Sum-rule bounds on the polarizability of BS⁻

BS⁻ has a bond of 1.69 Å, with z pointing from B to S. Ĥ is the Coulomb Hamiltonian of 8 electrons (14 more are frozen) in 8 orbitals: 6σ² 2π⁴ 7σ² of Hartree–Fock (RHF) in aug-cc-pVDZ, and the 4 virtual combinations spanning their coupled response to an electric field along z. Its rounded integrals define a finite-basis problem, not the continuum one. Energies are in Eh, with totals counted from E(RHF) = −422.223 Eh. The Fock levels are 6σ −0.326 (67% on S), 2π −0.171 (83% on S), 7σ −0.114 (85% on B), v₁ 0.260, v₂ 0.296 and v₃ 0.387. Percentages are uncertified weights of orbitals on atoms and, below, of vectors in excitations i → a of the RHF determinant (only the largest are listed).

ψ is the lowest of 492 ¹A₁ states (in C₂v). An excited state n, at ω above it, has strength s = |⟨n|Z|ψ⟩|², where Z sums the electrons' coordinates. Bound α_zz = 2Σs/ω in atomic units, from the sums m_k = Σsωᵏ, which are expectation values in ψ, and a sharp floor under ω. Bounds are rounded outwards. Widths are taken from the printed bounds; other table entries, intermediate steps and diagnostics use unrounded values.

Z takes ψ into 491 excited ¹A₁ states, as 45% 2π → v₂, 39% 7σ → v₁ and 5.9% 6σ → v₃. The lowest (89% 7σ → v₁) has ω ≥ Δ = 0.182. Both ψ and Δ come from an untimed diagonalization, and are then verified. The sums are m₀ = 10.8760, m₁ = 3.03800, m₂ = 0.982097 and m₃ = 0.371012. Putting every ω at Δ gives Unsöld's α_zz ≤ 2m₀/Δ = 21.752/0.182 ≈ 120. The mean is a₁ = m₁/m₀ = 0.27933, so by convexity α_zz ≥ 21.752/0.27933 ≈ 77.8. With the variance b₁² = m₂/m₀ − a₁² ≈ 0.012274, the worst case is a 2×2 matrix with elements a₁, b₁ and a* that has one level at Δ. That needs a* = 0.182 + 0.012274/(0.27933 − 0.182) ≈ 0.3081, so α_zz ≤ 21.752/(0.27933 − 0.012274/0.3081) ≈ 90.9. From m₃ the true element is a₂ ≈ 0.4449, and 21.752/(0.27933 − 0.012274/0.4449) ≈ 86.4 is a lower bound again. In general the sums through m_2k fix k Lanczos steps, and α_zz = 2m₀/(a₁ − b₁²/(a₂ − b₂²/…)). As the derivatives of 1/ω alternate in sign, this is too low when cut off after a_k (Gauss), and too high when closed by the a* that puts a pole at Δ (Radau):
k | a_k | b_k | a* | α_zz ≥ | ≤ | width/middle
1 | 0.2793 | 0.1108 | 0.3081 | 77.8 | 90.9 | 16%
2 | 0.4449 | 0.2701 | 0.7151 | 86.4 | 89.4 | 3.4%
3 | 0.9656 | 0.3777 | 0.7514 | 88.38 | 89.02 | 0.72%
4 | 1.126 | 0.5262 | 0.9207 | 88.76 | 88.95 | 0.21%
5 | 1.464 | 0.7079 | 1.104 | 88.862 | 88.923 | 0.069%
6 | 1.773 | 0.8793 | 1.339 | 88.892 | 88.916 | 0.027%

The 6 steps take 1 ms. At k = 2, Gauss puts the rounded strengths 8.69 at 0.224 and 2.18 at 0.500, and Radau 5.52 at 0.182, 5.25 at 0.370 and 0.10 at 0.888. The uncertified spectrum's main lines are 5.05 at 0.182 (89% 7σ → v₁), 1.27 at 0.268 (52% 7σ → v₃) and 2.29 at 0.343 (50% 2π → v₂). Radau's pole at Δ gives 68% of its bound, and the real level 62% of α_zz. The upper side has 14% of the unrounded slack. The oscillator strengths sum to 2m₁ = 6.08, against 8 active electrons.

For comparison, coupled Hartree–Fock with all electrons and all of aug-cc-pVDZ gives α_zz = 75.4 (uncertified). At a frequency ν < 0.182, 2/ω becomes 1/(ω − ν) + 1/(ω + ν). At k = 6, the ν² coefficient of α_zz lies in [1971.1, 1980.3], and α_zz(ν) in:
ν | k = 1 | k = 2 | k = 6
0.055 | [81.0, 98.1] | [91.5, 96.1] | [95.384, 95.446]
0.11 | [92.1, 131.6] | [111, 127] | [124.57, 125.10]
0.16 | [115, 325] | [168, 303] | [273, 289]

Changing B–S from 1.69 Å, with new orbitals:
B–S | Δ | m₀ | a₁ | b₁ | α_zz at k = 1 | at k = 6
1.50 Å | 0.158 | 10.41 | 0.2894 | 0.138 | [71.9, 92.0] | [90.196, 90.226]
2.00 Å | 0.195 | 11.92 | 0.2646 | 0.0854 | [90.0, 99.3] | [95.595, 95.621]
2.30 Å | 0.183 | 13.11 | 0.2488 | 0.0880 | [105, 118] | [110.691, 110.718]
2.70 Å | 0.175 | 12.73 | 0.2026 | 0.107 | [125, 140] | [137.648, 137.659]

So α_zz is lower at 1.69 Å than at any other value shown.